The scattering parameter of the tail 1/r⁶ + 1/r⁸ + 1/r¹⁰ outside a hard core in two dimensions, |m| = 1, bounded by its Born series

In the continuum in two dimensions, H = −∇² + g v(r) (ħ = 1, mass ½), with v(r) = 1/r⁶ + 1/r⁸ + 1/r¹⁰ outside a hard core at r = 1, where the wavefunction vanishes. At zero energy and |m| = 1 the radial function R approaches r − a/r. How tightly do N Born terms confine a at g = 250 and g = −13, and what changes with v divided by r²?

Bounds are rounded outwards (lower ones down, upper ones up), as is the limit on the eigenvalues x, but coefficients in formulas go to the nearest. Percentages, except shares of μ, come from the printed numbers.

Expand r R = Σ(−g)ⁿfₙ from the free solution f₀ = r² − 1. Later orders are bounded and solve −fₙ₊₁″ + fₙ₊₁′/r = v fₙ with fₙ₊₁(1) = 0. Then a = 1 + m₀g − m₁g² + m₂g³ − …, with mₙ = fₙ₊₁(∞).

v f₀ = 1/r⁴ − 1/r¹⁰
f₁ = 9/80 − 1/(8r²) + 1/(80r⁸)
m₀ = 9/80 = 0.1125
v f₁ = 9/(80r⁶) − 1/(80r⁸) − 1/(80r¹⁰) − 1/(8r¹²) + 1/(80r¹⁴) + 1/(80r¹⁶) + 1/(80r¹⁸)
f₂ = 49/14400 − 3/(640r⁴) + 1/(3840r⁶) + 1/(6400r⁸) + 1/(960r¹⁰) − 1/(13440r¹²) − 1/(17920r¹⁴) − 1/(23040r¹⁶)
m₁ = 49/14400 ≈ 0.003402778
m₂ = 676171/4612608000, m₃ ≈ 6.624912×10⁻⁶, m₄ ≈ 3.023398×10⁻⁷, m₅ ≈ 1.382881×10⁻⁸, m₆ ≈ 6.328608×10⁻¹⁰

These are moments of a positive measure μ on the eigenvalues x of the Birman–Schwinger kernel K = √v (−∇²)⁻¹ √v, and a − 1 = ∫ g dμ/(1 + gx). Here Tr K = 3/40 = 0.075 and Tr K² = 913/403200 ≈ 0.0022644, which exceeds each x², so 0 < x < 1/21. For g > −21, Jensen's inequality for dμ shows that 1 + (9g/80)/(1 + 49g/1620) is below a for repulsion and above it for attraction. For x dμ it gives a ≤ 1 + 9g/80 − (49g²/14400)/(1 + 0.0430801g). For (1 − 21x)dμ, whose mean is (m₁ − 21m₂)/(m₀ − 21m₁) ≈ 0.00790289, it gives a ≥ 1 + 0.0492083g/(1 + 0.00790289g) + 0.0632917g/(1 + g/21). With m₀m₂ − m₁² ≈ 4.9127×10⁻⁶, m₀m₃ − m₁m₂ ≈ 2.4648×10⁻⁷ and m₁m₃ − m₂² ≈ 1.0539×10⁻⁹, the two-point Gauss rule sharpens the first formula to 1 + (9g/80 + 0.00224165g²)/(1 + 0.0501727g + 0.000214529g²). Decimals are shown rounded, while these formulas, the Born sums and the bounds use unrounded ones. The tables use such rules for N moments, fixing nodes at the ends of the range as needed (Radau, Lobatto), and gaps are relative to a − 1 as found by direct integration.

At g = 250 the series diverges, its radius being below m₀/m₁ ≈ 33.06:
N | Born sum | lower | upper | gap
1 | 29.13 | 3.17 | 29.2 | 363%
2 | −183.5 | 4.28 | 12.65 | 117%
3 | 2107 | 6.36 | 11.06 | 66%
4 | −23770 | 7.24 | 9.88 | 37%
5 | 271500 | 7.41 | 8.51 | 15%
6 | −3105000 | 8.068 | 8.45 | 5.3%
7 | 3.552×10⁷ | 8.081 | 8.187 | 1.5%
Direct integration (uncertified) gives 8.163, so the upper bound has 65% of the slack at N = 4.

At g = −13 the sector has no bound state, since 13 < 21:
N | Born sum | lower | upper | gap
1 | −0.4625 | −2.84 | −0.46 | 84%
2 | −1.038 | −1.98 | −1.41 | 20%
3 | −1.360 | −1.873 | −1.769 | 3.7%
4 | −1.549 | −1.845 | −1.8219 | 0.82%
5 | −1.661 | −1.8298 | −1.82573 | 0.14%
6 | −1.728 | −1.82616 | −1.8259035 | 0.0091%
7 | −1.768 | −1.8259176 | −1.82590908 | 0.00030%
Direct integration (uncertified) gives −1.82590923, so the four-term sum misses by 9.8% and the Gauss rule by 0.14%.

With v divided by r²:
v f₀ = 1/r⁶ − 1/r¹²
f₁ = 1/30 − 1/(24r⁴) + 1/(120r¹⁰)
m₀ = 1/30 ≈ 0.03333333
v f₁ = 1/(30r⁸) + 1/(30r¹⁰) − 1/(120r¹²) − 1/(24r¹⁴) − 1/(24r¹⁶) + 1/(120r¹⁸) + 1/(120r²⁰) + 1/(120r²²)
f₂ = 43/63360 − 1/(1440r⁶) − 1/(2400r⁸) + 1/(14400r¹⁰) + 1/(4032r¹²) + 1/(5376r¹⁴) − 1/(34560r¹⁶) − 1/(43200r¹⁸) − 1/(52800r²⁰)
m₁ = 43/63360 ≈ 0.0006786616
m₂ = 79567/4612608000, m₃ ≈ 4.526173×10⁻⁷
Now Tr K = 1/24 ≈ 0.041667 and Tr K² = 4973/6652800 ≈ 0.00074750, so 0 < x < 1/36. For g > −36, 1 + 0.0116089g/(1 + 0.00647816g) + 0.0217245g/(1 + g/36) ≤ a ≤ 1 + g/30 − (43g²/63360)/(1 + 79567g/3130400). At g = 250 that is 2.79 ≤ a ≤ 3.57, around the integrated 3.104, a gap of 37% instead of 66%. The Gauss rule 1 + (g/30 + 0.000306176g²)/(1 + 0.0295451g + 0.0000840374g²) gives a ≥ 3.014. Numerically, the largest x is 1/37.81 instead of 1/21.85, and its share of μ 73% instead of 61%.